Interstitial ordering on the ABC-stacked triangular lattice, with V₁, V₂ and W

The infinite ABC-stacked triangular lattice consists of the integer points (x, y, z) with x − y ≡ z mod 3, with metric R² = x² + xy + y² + 4z². Each site has an occupation n = 0 or 1, and H = Σ V nᵢnⱼ + Σ W nᵢnⱼnₖ, counting each pair once, with couplings labelled by symmetry class. The particles model guest atoms in the galleries of a layered oxide, ignoring any lower symmetry of the host. W acts on every image of the triangle (0,0,0), (1,1,0), (1,0,1) (6 per site).

class | R² | example | pairs per site
1 | 3 | (0,0,0) to (1,1,0) | 3
2 | 5 | (0,0,0) to (1,0,1) | 3

Bound the least energy per site E₀ at each filling θ from 0 to 1, for (V₁, V₂, W) = (5, −3, 3), (10, 6, −1), (4, 2, 1), (5, 5, 1) and (4, 3, 1).

With spatial averages θ = ⟨n⟩, P = ⟨nᵢnⱼ⟩ and T = ⟨nᵢnⱼnₖ⟩, the energy per site is E = 3V₁P₁ + 3V₂P₂ + 6WT. An inequality that holds in every state of a small cluster can be averaged over all the cluster's symmetry images. That makes it a linear constraint on these moments in any configuration, periodic or not. Below, a, b, c, … are the values on a cluster's sites, in order, and brackets give the classes of their pairs. Coexisting domains of two structures attain the chord between their points (θ, E). Kanamori's method proves a chord to be E₀ by writing E minus the chord as a sum of nonnegative terms.

For (5, −3, 3), E = 15P₁ − 9P₂ + 18T. A search of periodic cells suggests these structures, with moments (θ, P₁, P₂, T):
I: the empty lattice; (0, 0, 0, 0); E = 0
II: particles only where y ≡ 0 mod 3 (3-site cell); (1/3, 0, 1/9, 0); E = −1
III: particles only where y ≡ 0 mod 2 (2-site cell); (1/2, 1/6, 1/6, 0); E = 1
IV: vacancies only where y ≡ 0 mod 3 (3-site cell); (2/3, 1/3, 4/9, 2/9); E = 5
V: vacancies only at (0,0,0), with periods (2,0,−1), (2,−2,1), (0,2,1) (4-site cell); (3/4, 1/2, 1/2, 1/4); E = 15/2
VI: the full lattice; (1, 1, 1, 1); E = 24

On the tetrahedron a (2,−1,0), b (0,0,0), c (1,1,0), d (1,0,1) [ad, bd, cd in class 2; abd, acd, bcd in T], L₁ = ⟨abcd + d(1−a)(1−b)(1−c)⟩ = θ − 3P₂ + 3T ≥ 0.
Chord I–II is exact, as E + 3θ = 3L₁ + 15P₁ + 9T ≥ 0.
On the equilateral triangle a (2,−1,0), b (0,0,0), c (1,1,0) [all pairs in class 1], the integer N = a+b+c has ⟨N⟩ = 3θ and ⟨N²⟩ = 3θ + 6P₁, so (N−1)(N−2) ≥ 0 gives L₂ = 1 − 3θ + 3P₁ ≥ 0.
Chord II–III is exact, as E − (12θ − 5) = 3L₁ + 5L₂ + 9T ≥ 0.
On (0,0,0), (1,1,0), (1,0,1) [ab in class 1; ac, bc in 2; abc in T], L₃ = ⟨(1−a)(1−b)(1−c)⟩ = 1 − 3θ + P₁ + 2P₂ − T ≥ 0.
Chord III–IV is exact, as E − (24θ − 11) = 9L₁ + 2L₂ + 9L₃ ≥ 0.
On (0,0,0), (1,1,0) [in class 1], L₄ = ⟨(1−a)(1−b)⟩ = 1 − 2θ + P₁ ≥ 0.
Chord IV–V is exact, as E − (30θ − 15) = 9L₁ + 9L₃ + 6L₄ ≥ 0.
On the sites of L₃, ⟨a(1−b)(1−c) + b(1−a)(1−c)⟩ = 2θ − 2P₁ − 2P₂ + 2T, so L₅ = θ − P₁ − P₂ + T ≥ 0.
Chord V–VI is exact, as E − (66θ − 42) = 9L₃ + 33L₄ + 27L₅ ≥ 0.

So at chemical potential μ the ground state has θ = 1/3 for −3 < μ < 12, θ = 1/2 for 12 < μ < 24, θ = 2/3 for 24 < μ < 30 and θ = 3/4 for 30 < μ < 66. A linear program at fixed θ also bounds E₀, starting from the range that the one-site moment leaves each term alone (Fréchet's inequalities). The table gives its bound at the θ of II, III, IV and V as larger clusters are admitted, and the worst gap there, relative to the 111/32 by which V beats a random arrangement with the same θ, which has E = 351/32.

θ | 1/3 | 1/2 | 2/3 | 3/4 | gap
each term alone (Fréchet) | −3 | −9/2 | −1 | 21/4 | 173%
plus L on ≤ 3 sites | −3 | −1/2 | 2 | 15/2 | 86%
plus L on ≤ 4 sites | −1 | 1 | 5 | 15/2 | 0

For (10, 6, −1), E = 30P₁ + 18P₂ − 6T. The candidates are:
I: θ = 0, E = 0
VII: particles only at (0,0,0), with periods (2,0,−1), (2,−2,1), (0,2,1) (4-site cell); (1/4, 0, 0, 0); E = 0
II: θ = 1/3, E = 2
III: θ = 1/2, E = 8
IV: θ = 2/3, E = 50/3
V: θ = 3/4, E = 45/2
VI: θ = 1, E = 42

On (0,0,0), (1,1,0), (1,0,1) [ab in class 1; abc in T], L₆ = ⟨ab(1−c)⟩ = P₁ − T ≥ 0.
Chord I–VII is exact, as E = 6L₆ + 24P₁ + 18P₂ ≥ 0.
On the tetrahedron a (2,−1,0), b (0,0,0), c (1,1,0), d (1,0,1) [ab, ac, bc in 1; ad, bd, cd in 2; abd, acd, bcd in T], L₇ = ⟨abc(1−d) + (1−a)(1−b)(1−c)(1−d)⟩ = 1 − 4θ + 3P₁ + 3P₂ − 3T ≥ 0.
Chord VII–II is exact, as E − (24θ − 6) = 6L₇ + 12P₁ + 12T ≥ 0.
Chord II–III is exact, as E − (36θ − 10) = 4L₂ + 6L₇ + 12T ≥ 0.
Chord III–IV is exact, as E − (52θ − 18) = 2L₁ + 6L₂ + 12L₃ ≥ 0.
Chord IV–V is exact, as E − (70θ − 30) = 2L₁ + 12L₃ + 18L₄ ≥ 0.
Chord V–VI is exact, as E − (78θ − 36) = 12L₃ + 24L₄ + 6L₅ ≥ 0.
So θ = 1/4 for 0 < μ < 24, θ = 1/3 for 24 < μ < 36, θ = 1/2 for 36 < μ < 52, θ = 2/3 for 52 < μ < 70 and θ = 3/4 for 70 < μ < 78.

For (4, 2, 1), E = 12P₁ + 6P₂ + 6T. The candidates are:
I: θ = 0, E = 0
VII: θ = 1/4, E = 0
II: θ = 1/3, E = 2/3
III: θ = 1/2, E = 3
V: θ = 3/4, E = 21/2
VI: θ = 1, E = 24

Chord I–VII is exact, as E = 12P₁ + 6P₂ + 6T ≥ 0.
Chord VII–II is exact, as E − (8θ − 2) = 2L₇ + 6P₁ + 12T ≥ 0.
Chord II–III is exact, as E − (14θ − 4) = 2L₂ + 2L₇ + 12T ≥ 0.
Chord III–V is exact, as E − (30θ − 12) = 6L₁ + 12L₃ ≥ 0.
Chord V–VI is exact, as E − (54θ − 30) = 12L₃ + 18L₄ + 18L₅ ≥ 0.
So θ = 1/4 for 0 < μ < 8, θ = 1/3 for 8 < μ < 14, θ = 1/2 for 14 < μ < 30 and θ = 3/4 for 30 < μ < 54.

For (5, 5, 1), E = 15P₁ + 15P₂ + 6T. The candidates are:
I: θ = 0, E = 0
VII: θ = 1/4, E = 0
III: θ = 1/2, E = 5
VIII: vacancies only where 4x + 2y − z ≡ 0 mod 9 (3-site cell); (2/3, 4/9, 1/3, 1/9); E = 37/3
V: θ = 3/4, E = 33/2
VI: θ = 1, E = 36

Chord I–VII is exact, as E = 15P₁ + 15P₂ + 6T ≥ 0.
Chord VII–III is exact, as E − (20θ − 5) = 5L₇ + 21T ≥ 0.
On a (0,1,−1), b (0,0,0), c (1,1,0), d (−1,2,0), e (1,0,1), f (−1,1,1), g (0,2,1), k (0,1,2), add these lines, whose means follow the arrows:
  −(b + c + d + e + f + g) → −6θ
  −(bc + bd + cd + ef + eg + fg) → −6P₁
  −2(ab + ac + ad + ek + fk + gk) → −12P₂
  4(abc + abd + acd + efk + egk + fgk) + 3(bce + bdf + bef + cdg + ceg + dfg) → 42T
Over 2⁸ states the least sum is −6, so L₈ = 1 − θ − P₁ − 2P₂ + 7T ≥ 0.
Chord III–VIII is exact, as E − (44θ − 17) = 5L₁ + 16L₃ + L₈ ≥ 0.
Chord VIII–V is exact, as E − (50θ − 21) = 7L₁ + 21L₃ + 6L₅ ≥ 0.
Chord V–VI is exact, as E − (78θ − 42) = 21L₃ + 21L₄ + 27L₅ ≥ 0.
So θ = 1/4 for 0 < μ < 20, θ = 1/2 for 20 < μ < 44, θ = 2/3 for 44 < μ < 50 and θ = 3/4 for 50 < μ < 78.

For (4, 3, 1), E = 12P₁ + 9P₂ + 6T. The candidates are:
I: θ = 0, E = 0
VII: θ = 1/4, E = 0
II: θ = 1/3, E = 1
III: θ = 1/2, E = 7/2
VIII: θ = 2/3, E = 9
V: θ = 3/4, E = 12
VI: θ = 1, E = 27

Chord I–VII is exact, as E = 12P₁ + 9P₂ + 6T ≥ 0.
Chord VII–II is exact, as E − (12θ − 3) = 3L₇ + 3P₁ + 15T ≥ 0.
Chord II–III is exact, as E − (15θ − 4) = L₂ + 3L₇ + 15T ≥ 0.
Chord III–VIII is exact, as E − (33θ − 13) = 5L₁ + (25/2)L₃ + (1/2)L₈ ≥ 0.
Chord VIII–V is exact, as E − (36θ − 15) = 6L₁ + 15L₃ + 3L₅ ≥ 0.
Chord V–VI is exact, as E − (60θ − 33) = 15L₃ + 18L₄ + 21L₅ ≥ 0.
So θ = 1/4 for 0 < μ < 12, θ = 1/3 for 12 < μ < 15, θ = 1/2 for 15 < μ < 33, θ = 2/3 for 33 < μ < 36 and θ = 3/4 for 36 < μ < 60.

The searches whose results were kept took 0.2 s, with candidate clusters and inequalities already listed.